Ising model on the triangular bilayer, with J₁, J₁′, J₂, J₄, J₄′ and h

The infinite triangular bilayer consists of the integer points (x, y, z) with z = 0 or 1, with metric R² = x² + xy + y² + z². Each site has a spin σ = ±1, and H = Σ J σᵢσⱼ − Σ h σᵢ, counting each pair once, with couplings labelled by symmetry class.

class | R² | example | pairs per site
1 | 1 | (0,0,0) to (1,0,0), Δz = 0 | 3
1′ | 1 | (0,0,0) to (0,0,1), Δz = ±1 | 1/2
2 | 2 | (0,0,0) to (1,0,1) | 3
4 | 4 | (0,0,0) to (2,0,0), Δz = 0 | 3
4′ | 4 | (0,0,0) to (1,1,1), Δz = ±1 | 3

Bound the ground-state energy per site, E₀, for (J₁, J₁′, J₂, J₄, J₄′, h) = (10, 10, 7, 5, −2, 1), (6, 5, 1, 2, −1, 52) and (3, −1, −1, 1, −1, 1).

With spatial averages M = ⟨σ⟩ and C = ⟨σᵢσⱼ⟩, the energy per site is E = 3J₁C₁ + (1/2)J₁′C₁′ + 3J₂C₂ + 3J₄C₄ + 3J₄′C₄′ − hM. An inequality that holds in every state of a small cluster can be averaged over all the cluster's symmetry images. That makes it a linear constraint on these moments in any configuration, periodic or not. Below, a, b, c, … are the values on a cluster's sites, in order, and brackets give the classes of their pairs. Each step adds a constraint that the last optimum violates, and minimizes E again. The steps were picked from a wider search, with the final certificate known.

For (10, 10, 7, 5, −2, 1), E = −M + 30C₁ + 5C₁′ + 21C₂ + 15C₄ − 6C₄′. Term by term, E ≥ −78 at the moments (M, C₁, C₁′, C₂, C₄, C₄′) = (1, −1, −1, −1, −1, 1).
On the pair a (0,0,0), b (1,0,0) [in class 1], L₁ = ⟨(1−a)(1−b)⟩ = 1 − 2M + C₁ ≥ 0. It was −2 at the last optimum; now linear programming gives E ≥ −77 at (0, −1, −1, −1, −1, 1).
On the right triangle a (0,0,0), b (2,0,0), c (1,0,1) [ac, bc in class 2; ab in 4], ⟨(a+b+c)²⟩ = 3 + 4C₂ + 2C₄ ≥ 1, as the sum is odd, so L₂ = 1 + 2C₂ + C₄ ≥ 0. It was −2; now E ≥ −56 at (0, −1, −1, 0, −1, 1).
On (0,0,0), (1,0,0), (0,1,0) [all pairs in class 1], (a+b+c)² ≥ 1 gives L₃ = 1 + 3C₁ ≥ 0. It was −2; now E ≥ −109/3 at (1/3, −1/3, −1, 0, −1, 1).
On (0,0,0), (2,0,0), (0,2,0) [all pairs in class 4], (a+b+c)² ≥ 1 gives L₄ = 1 + 3C₄ ≥ 0. It was −2; now E ≥ −100/3 at (1/3, −1/3, −1, −1/3, −1/3, 1).
On (0,0,0), (1,0,0), (0,0,1) [ab in 1; ac in 1′; bc in 2], (a+b+c)² ≥ 1 gives L₅ = 1 + C₁ + C₁′ + C₂ ≥ 0. It was −2/3; now E ≥ −30 at (1/3, −1/3, −1/3, −1/3, −1/3, 1).
On the tetrahedron a (0,0,1), b (0,0,0), c (2,−1,1), d (1,1,0) [ab in 1′; bc, cd, da in 4′], one of a ≠ b, b = c, c = d, d = a must fail. Their failure rates obey (1 + C₁′)/2 + 3(1 − C₄′)/2 ≥ 1, or L₆ = 2 + C₁′ − 3C₄′ ≥ 0. It was −4/3; now E ≥ −82/3 at (1/3, −1/3, −1/3, −1/3, −1/3, 5/9).
On the square a (0,0,0), b (1,0,0), c (0,0,1), d (1,0,1) [ab, cd in 1; ac, bd in 1′; ad, bc in 2], ⟨(a+b+c+d−1)²⟩ = 5 − 8M + 4C₁ + 4C₁′ + 4C₂ ≥ 1, so L₇ = 1 − 2M + C₁ + C₁′ + C₂ ≥ 0. It was −2/3; now E ≥ −27 at (0, −1/3, −1/3, −1/3, −1/3, 5/9).
On a (0,0,0), b (1,0,0), c (0,1,0), d (0,0,1), e (1,0,1) [ab, ac, bc, de in 1; ad, be in 1′; ae, bd, cd, ce in 2], ⟨(a+b+c+d+e)²⟩ = 5 + 8C₁ + 4C₁′ + 8C₂ ≥ 1, so L₈ = 1 + 2C₁ + C₁′ + 2C₂ ≥ 0. It was −2/3; now E ≥ −76/3 at (1/3, −1/3, 1/3, −1/3, −1/3, 7/9).
On a (0,0,0), b (1,0,0), c (0,1,0), d (0,0,1), e (1,0,1), f (0,1,1) [ab, ac, bc, de, df, ef in 1; ad, be, cf in 1′; ae, af, bd, bf, cd, ce in 2], ⟨(a+b+c+d+e+f−1)²⟩ = 7 − 12M + 12C₁ + 6C₁′ + 12C₂ ≥ 1, so L₉ = 1 − 2M + 2C₁ + C₁′ + 2C₂ ≥ 0. It was −2/3; now E ≥ −25 at (0, −1/3, 1/3, −1/3, −1/3, 7/9).
The certificate is E + 25 = (15/2)L₂ + 8L₃ + (5/2)L₄ + 2L₆ + (5/2)L₈ + (1/2)L₉, in which no term is negative. From above, a search of periodic cells suggests σ = −1 only where x − y + 3z ≡ 0, 1, 4 mod 6 (12-site cell). Per cell 24 of 36, 2 of 6, 24 of 36, 24 of 36 and 4 of 36 pairs are antiparallel, which matches the optimum, so E₀ = −25.
Relative to the ordering energy (a uniformly random configuration’s energy minus this one’s), 25, the gap went 212%, 208%, 124%, 45%, 33%, 20%, 9.3%, 8.0%, 1.3%, 0, and dropping one constraint reopens it to 20% (L₂), 44% (L₃), 20% (L₄), 5.3% (L₆), 6.7% (L₈) or 1.3% (L₉). For general couplings the multipliers are (3J₂ − J₁′ − 2J₄′)/2 on L₂, (3J₁ − J₁′ − 2J₄′)/3 on L₃, (J₁′ − 3J₂ + 6J₄ + 2J₄′)/6 on L₄, −J₄′ on L₆, (J₁′ + 2J₄′ − h)/2 on L₈ and h/2 on L₉. Varying h alone, the proof holds for 0 ≤ h ≤ 6. Above 6 the structure is beaten by σ = −1 only where x − y ≡ 0 mod 3 (6-site cell), with moments (1/3, −1/3, 1, −1/3, −1/3, 1).

For (6, 5, 1, 2, −1, 52), E = −52M + 18C₁ + (5/2)C₁′ + 3C₂ + 6C₄ − 3C₄′. With L₁ to L₉, E ≥ −77/2 at (1, 1, 1/3, −1/3, −1/3, 7/9).
On (0,0,0), (2,0,0) [in class 4], L₁₀ = ⟨(1−a)(1−b)⟩ = 1 − 2M + C₄ ≥ 0. It was −4/3; now E ≥ −63/2 at (1, 1, 1, −1, 1, 1).
On (0,0,0), (1,0,1) [in class 2], L₁₁ = ⟨(1−a)(1−b)⟩ = 1 − 2M + C₂ ≥ 0. It was −2; now E ≥ −57/2 at (1, 1, −1, 1, 1, 1/3).
On (0,0,0), (0,0,1) [in class 1′], L₁₂ = ⟨(1−a)(1−b)⟩ = 1 − 2M + C₁′ ≥ 0. It was −2; now E ≥ −28 at (1/2, 0, 0, 0, 0, 2/3).
On the sites of L₈, ⟨(a+b+c+d+e−2)²⟩ = 9 − 20M + 8C₁ + 4C₁′ + 8C₂ ≥ 1, so L₁₃ = 2 − 5M + 2C₁ + C₁′ + 2C₂ ≥ 0. It was −1/2; now E ≥ −55/2 at (3/5, 1/5, 1/5, 1/5, 1/5, 11/15).
On the sites of L₉, ⟨(a+b+c+d+e+f−3)²⟩ = 15 − 36M + 12C₁ + 6C₁′ + 12C₂ ≥ 1, so L₁₄ = 7 − 18M + 6C₁ + 3C₁′ + 6C₂ ≥ 0. It was −4/5; now E ≥ −163/6 at (2/3, 1/3, 1/3, 1/3, 1/3, 7/9).
The certificate is E + 163/6 = (31/2)L₁ + L₆ + 6L₁₀ + (1/2)L₁₁ + (1/4)L₁₂ + (5/12)L₁₄. Take σ = −1 only where x − y + 3z ≡ 0 mod 6 (12-site cell). Per cell 12 of 36, 2 of 6, 12 of 36, 12 of 36 and 4 of 36 pairs are antiparallel, which matches the optimum, so E₀ = −163/6.
Relative to the ordering energy, 163/6, the gap went 42%, 16%, 4.9%, 3.1%, 1.2%, 0, and dropping one constraint reopens it to 49% (L₁), 3.7% (L₆), 23% (L₁₀), 1.2% (L₁₁), 1.2% (L₁₂) or 1.2% (L₁₄). For general couplings the multipliers are (h − J₁′ − 6J₂ − 6J₄ − 2J₄′)/2 on L₁, −J₄′ on L₆, 3J₄ on L₁₀, (h − 6J₁ − J₁′ − 6J₄ − 2J₄′)/2 on L₁₁, (J₁′ + 2J₄′ + h − 6J₁ − 6J₂ − 6J₄)/4 on L₁₂ and (6J₁ + J₁′ + 6J₂ + 6J₄ + 2J₄′ − h)/12 on L₁₄. Varying h alone, the proof holds for 51 ≤ h ≤ 57. Below 51 the structure is beaten by σ = −1 only where x − y ≡ 0 mod 3 (6-site cell), with moments (1/3, −1/3, 1, −1/3, −1/3, 1). Above 57 it is beaten by σ = +1 everywhere, with moments (1, 1, 1, 1, 1, 1).

For (3, −1, −1, 1, −1, 1), E = −M + 9C₁ − (1/2)C₁′ − 3C₂ + 3C₄ − 3C₄′. With L₁ to L₁₄, E ≥ −65/6 at (1/3, −1/3, 1, 1, −1/3, 1).
On (0,0,0), (2,0,0), (0,1,1) [ac in 2; ab in 4; bc in 4′], (a+b−c)² ≥ 1 gives L₁₅ = 1 − C₂ + C₄ − C₄′ ≥ 0. It was −4/3; now E ≥ −41/6 at (1/3, −1/3, 1, 1, −1/3, −1/3).
The certificate is E + 41/6 = (1/2)L₁ + (17/6)L₃ + 3L₁₅ + (1/2)(1 − C₁′). Take σ = −1 only where x − y ≡ 0 mod 3 (6-site cell). Per cell 12 of 18, 0 of 3, 12 of 18, 12 of 18 and 0 of 18 pairs are antiparallel, and the moments are (1/3, −1/3, 1, −1/3, −1/3, 1), so E₀ = −41/6.
Relative to the ordering energy, 41/6, the gap went 59%, 0, and dropping one constraint reopens it to 6.5% (L₁), 83% (L₃) or 59% (L₁₅). The simpler choice of σ = −1 only where y + z ≡ 0 mod 2 (4-site cell) has moments (0, −1/3, −1, 1/3, 1, 1/3), so the certificate's nonzero terms are L₁ = 2/3, L₁₅ = 4/3 and 1 − C₁′ = 2, and it lies (1/2)·(2/3) + 3·(4/3) + (1/2)·2 = 16/3 above the lower bound.

The searches whose results were kept took 0.04 s, with candidate clusters and inequalities already listed.